Order of two Bloch levels at X in an orthorhombic lattice with space group Pnnm

A particle in the infinite continuum has H = −∇² + V, with

V = 1.5 C₁ + 3 C₂ + 2 C₃
C₁ = cos y cos z
C₂ = sin x sin y cos z
C₃ = cos x cos y cos 2z

The coordinates are the phases bᵢ·r of the cell's reciprocal basis, so ∇² = ∂x² + 1.5∂y² + 0.5∂z², with energies in units of ħ²b₁²/2m. Reciprocal vectors G = (h, j, l) have integer entries, and |G|² = h² + 1.5j² + 0.5l².

At Bloch vector k = (1/2, 0, 0), sector A is even under (x, y, z) → (−x + π, y + π, −z + π), and odd under (−x + π, y + π, z + π). Sector B is even under (x, y, −z), and odd under (−x + π, y + π, z + π). Bound their lowest levels, E_A and E_B, and Δ = E_B − E_A.

Bounds are rounded outwards (lower ones down, upper ones up), and each term in a sum's upper bound is rounded up. Percentages, and bounds on Δ for this V, come from the printed numbers.

Term by term V ≥ −(1.5×1 + 3×1 + 2×1) = −6.5, and subdividing the cell proves V ≥ v = −3.62.

Sector A has symmetrized waves of kinetic energy 0.75, 2.25, 2.25, …, of which 13 are needed.

function | kinetic energy t | mean square
f₁ = cos(x/2) sin z + sin(x/2) sin z | 0.75 | 1/2
f₂ = sin(x/2 + y) sin z − cos(x/2 − y) sin z | 2.25 | 1/2
f₃ = cos(x/2 + y) sin z − sin(x/2 − y) sin z | 2.25 | 1/2
f₄ = sin(x/2 + y) sin 2z + cos(x/2 − y) sin 2z | 3.75 | 1/2
f₅ = cos(x/2 + y) sin 2z + sin(x/2 − y) sin 2z | 3.75 | 1/2
f₆ = sin(3x/2 + y) sin z + cos(3x/2 − y) sin z | 4.25 | 1/2
f₇ = cos(3x/2 + y) sin z + sin(3x/2 − y) sin z | 4.25 | 1/2
f₈ = sin(3x/2 + y) sin 2z − cos(3x/2 − y) sin 2z | 5.75 | 1/2
f₉ = cos(3x/2 + y) sin 2z − sin(3x/2 − y) sin 2z | 5.75 | 1/2
f₁₀ = sin(x/2 + y) sin 3z − cos(x/2 − y) sin 3z | 6.25 | 1/2
f₁₁ = cos(x/2 + y) sin 3z − sin(x/2 − y) sin 3z | 6.25 | 1/2
f₁₂ = sin(3x/2 + y) sin 3z + cos(3x/2 − y) sin 3z | 8.25 | 1/2
f₁₃ = cos(3x/2 + y) sin 3z + sin(3x/2 − y) sin 3z | 8.25 | 1/2

C₁f₁ = (1/4) f₄ + (1/4) f₅
C₂f₁ = (1/8) f₄ − (1/8) f₅ − (1/8) f₈ − (1/8) f₉
C₃f₁ = (1/8) f₂ − (1/8) f₃ − (1/8) f₆ − (1/8) f₇ − (1/8) f₁₀ + (1/8) f₁₁ + (1/8) f₁₂ + (1/8) f₁₃
Vf₁ = 0.25 f₂ − 0.25 f₃ + 0.75 f₄ − 0.25 f₆ − 0.25 f₇ − 0.375 f₈ − 0.375 f₉ − 0.25 f₁₀ + 0.25 f₁₁ + 0.25 f₁₂ + 0.25 f₁₃

So f₁ has energy θ = 0.75, and squared couplings (after normalization) w₂ = 0.25² = 0.0625, w₃ = 0.25² = 0.0625, w₄ = 0.75² = 0.5625, w₆ = 0.25² = 0.0625, w₇ = 0.25² = 0.0625, w₈ = 0.375² = 0.140625, w₉ = 0.375² = 0.140625, w₁₀ = 0.25² = 0.0625, w₁₁ = 0.25² = 0.0625, w₁₂ = 0.25² = 0.0625 and w₁₃ = 0.25² = 0.0625. Orthogonal to f₁, H ≥ t + v ≥ 2.25 − 3.62 = −1.37. By the Schur complement, any E below −1.37 with Σ w/(t + v − E) ≤ θ − E is a lower bound. At E = −1.45 the sum is 0.125/0.08 + 0.5625/1.58 + 0.125/2.08 + 0.28125/3.58 + 0.125/4.08 + 0.125/6.08 ≤ 1.563 + 0.357 + 0.061 + 0.079 + 0.031 + 0.021 = 2.112, and θ − E = 2.2, so E_A ≥ −1.45. Temple's inequality gives nothing from f₁, since −1.37, the bound on the sector's second level, doesn't exceed θ. V averages 0 in f₄, so f₁ + u f₄ has energy (0.75 + 1.5 u + 3.75 u²)/(1 + u²), and u = −0.24 gives E_A ≤ 0.58.

Sector B starts at t = 0.25, 0.75, 1.75, …, of which nine are needed.

function | t | mean square
g₁ = cos(x/2) − sin(x/2) | 0.25 | 1
g₂ = cos(x/2 + y) cos z − sin(x/2 − y) cos z | 2.25 | 1/2
g₃ = sin(x/2 + y) cos z − cos(x/2 − y) cos z | 2.25 | 1/2
g₄ = cos(x/2 + y) cos 2z + sin(x/2 − y) cos 2z | 3.75 | 1/2
g₅ = sin(x/2 + y) cos 2z + cos(x/2 − y) cos 2z | 3.75 | 1/2
g₆ = cos(3x/2 + y) cos z + sin(3x/2 − y) cos z | 4.25 | 1/2
g₇ = sin(3x/2 + y) cos z + cos(3x/2 − y) cos z | 4.25 | 1/2
g₈ = cos(3x/2 + y) cos 2z − sin(3x/2 − y) cos 2z | 5.75 | 1/2
g₉ = sin(3x/2 + y) cos 2z − cos(3x/2 − y) cos 2z | 5.75 | 1/2

C₁g₁ = (1/2) g₂ − (1/2) g₃
C₂g₁ = −(1/4) g₂ − (1/4) g₃ − (1/4) g₆ + (1/4) g₇
C₃g₁ = (1/4) g₄ + (1/4) g₅ + (1/4) g₈ − (1/4) g₉
Vg₁ = −1.5 g₃ + 0.5 g₄ + 0.5 g₅ − 0.75 g₆ + 0.75 g₇ + 0.5 g₈ − 0.5 g₉

Here θ = 0.25, and w₃ = 1.5²/2 = 1.125, w₄ = 0.5²/2 = 0.125, w₅ = 0.5²/2 = 0.125, w₆ = 0.75²/2 = 0.28125, w₇ = 0.75²/2 = 0.28125, w₈ = 0.5²/2 = 0.125 and w₉ = 0.5²/2 = 0.125. E must stay below 0.75 − 3.62 = −2.87. At E = −2.88 the sum is 1.125/1.51 + 0.25/3.01 + 0.5625/3.51 + 0.25/5.01 ≤ 0.746 + 0.084 + 0.161 + 0.050 = 1.041, and θ − E = 3.13, so E_B ≥ −2.88. Temple fails, as −2.87 ≤ θ. V averages 0 in g₃, so g₁ + u g₃ has energy (0.25 − 1.5 u + 1.125 u²)/(1 + 0.5 u²), and u = 0.61 gives E_B ≤ −0.20.

So far −3.46 ≤ Δ ≤ 1.25, which leaves the order open. Now let P project on a sector's n functions of least kinetic energy, listed above or not. Ritz's upper bound ignores the rest. Schur's lower bound keeps the couplings to them, but lowers V to −3.62 among them. Aronszajn's lowers W = V + 3.62 ≥ 0 to WP(PWP)⁻¹PW, and also bounds the second level, which Temple's inequality needs.

sector | n | Ritz (upper) | Schur | Aronszajn | Temple | (upper − best lower)/splitting | time
A | 1 | 0.75 | −1.45 | −1.40 | no bound | 217% | 4 ms
A | 4 | 0.67 | −0.92 | −0.88 | no bound | 157% | 4 ms
A | 10 | 0.47 | 0.23 | 0.25 | −0.79 | 22% | 4 ms
A | 27 | 0.380 | 0.364 | 0.365 | 0.266 | 1.5% | 7 ms
A | 61 | 0.37046 | 0.36956 | 0.36958 | 0.35708 | 0.089% | 15 ms
A | 135 | 0.3697558 | 0.3697493 | 0.3697494 | 0.3695784 | 0.00065% | 42 ms
B | 1 | 0.25 | −2.88 | −2.88 | no bound | 317% | 4 ms
B | 4 | 0.08 | −2.03 | −1.69 | no bound | 179% | 4 ms
B | 9 | −0.30 | −1.17 | −0.96 | no bound | 67% | 5 ms
B | 24 | −0.562 | −0.656 | −0.641 | −2.862 | 8.0% | 7 ms
B | 54 | −0.6125 | −0.6209 | −0.6203 | −0.9018 | 0.79% | 11 ms
B | 130 | −0.61869 | −0.61886 | −0.61885 | −0.62906 | 0.016% | 37 ms
B | 287 | −0.61883007 | −0.61883075 | −0.61883074 | −0.61890732 | 6.8×10⁻⁵% | 0.2 s

Hence −0.98858654 ≤ Δ ≤ −0.98857947, and B is lower. Among all the levels at this k (uncertified), E_A is shared by bands 5 and 6 and E_B is shared by bands 1 and 2.

First-order perturbation theory gives Δ = −0.5. Second order gives 0.75 − 0.125/1.5 − 0.5625/3 − 0.125/3.5 − 0.28125/5 − 0.125/5.5 − 0.125/7.5 ≈ 0.348 for A, which is provably too low, by about 2.2% of |Δ|. For B it gives 0.25 − 1.125/2 − 0.25/3.5 − 0.5625/4 − 0.25/5.5 ≈ −0.570, which is provably too high, by about 4.9% of |Δ|.

By Hellmann–Feynman, ⟨C⟩ is a level's slope in that term's amplitude. Every term has mean 0 in f₁ and g₁. The means in the converged states are uncertified, and the last column is proved.

term | mean in state A | in state B | Δ without the term
C₁ | −0.12 | −0.42 | [−0.743, −0.742]
C₂ | −0.09 | −0.25 | [−0.769, −0.768]
C₃ | −0.13 | −0.17 | [−0.938, −0.937]